Lehmann's and Ritz's bounds from two functions for a linear rotor in an axial field

A linear rotor has H = L² + V with V = cos θ, in units of its rotational constant. E₀ < E₁ < … are its levels with L_z = 1. Enclose E₀ and E₁ with 2 × 2 matrices.

Bounds, including those on roots, are rounded outwards (lower ones down, upper ones up). Percentage gaps come from the rounded numbers as printed.

Writing ψ = f(θ) sin θ e^(iϕ) turns H into −∇² + V on f, where ∇²f = f″ + 3f′ cot θ, with weight sin³θ, and V gains the constant 2. With c = cos θ ∈ [−1, 1] and the constant 2 included, V = c + 2.

Without V, level n is n(n + 3). Since
  V − 1 = c + 1 ≥ 0
min–max gives E₂ ≥ 10 + 1 = 11.

Put K = H − 11, and take χ₁ = 1 and χ₂ = c. Then Kχ₁ = c − 9 and Kχ₂ = c² − 5c. Averaging over the normalized measure, ⟨cⁿ⁺²⟩/⟨cⁿ⟩ = (n + 1)/(n + 5) and odd moments vanish, so ⟨c²⟩ = 1/5 and ⟨c⁴⟩ = 3/35. Then
  A₁₁ = (χ₁, Kχ₁) = ⟨c − 9⟩ = −9
  A₁₂ = (χ₁, Kχ₂) = ⟨c² − 5c⟩ = 1/5
  A₂₂ = (χ₂, Kχ₂) = ⟨c³ − 5c²⟩ = −1
  B₁₁ = (Kχ₁, Kχ₁) = ⟨c² − 18c + 81⟩ = 1/5 + 81 = 406/5
  B₁₂ = (Kχ₁, Kχ₂) = ⟨c³ − 14c² + 45c⟩ = −14/5
  B₂₂ = (Kχ₂, Kχ₂) = ⟨c⁴ − 10c³ + 25c²⟩ = 3/35 + 5 = 178/35
and the overlaps are S = [[1, 0], [0, 1/5]]. A is negative definite, with determinant 224/25.

Write E = 11 − s. Ritz's det(A + sS) = 0 is 5s² − 70s + 224 = 0, with roots of at least 9.04939 and 4.9506. Lehmann's det(B + sA) = 0 is 196s² − 2753s + 8862 = 0, with roots of at most 9.0497 and 4.99623. The latter is Ritz's method for 1/K on the vectors Kχ, and gives lower bounds on E₀ and E₁, since K has no third negative level.

So 1.95030 ≤ E₀ ≤ 1.95061 and 6.00377 ≤ E₁ ≤ 6.04940, gaps of 0.0076% and 1.1% of the numerical spacing. The uncertified numerical values are 1.950334 and 6.011578.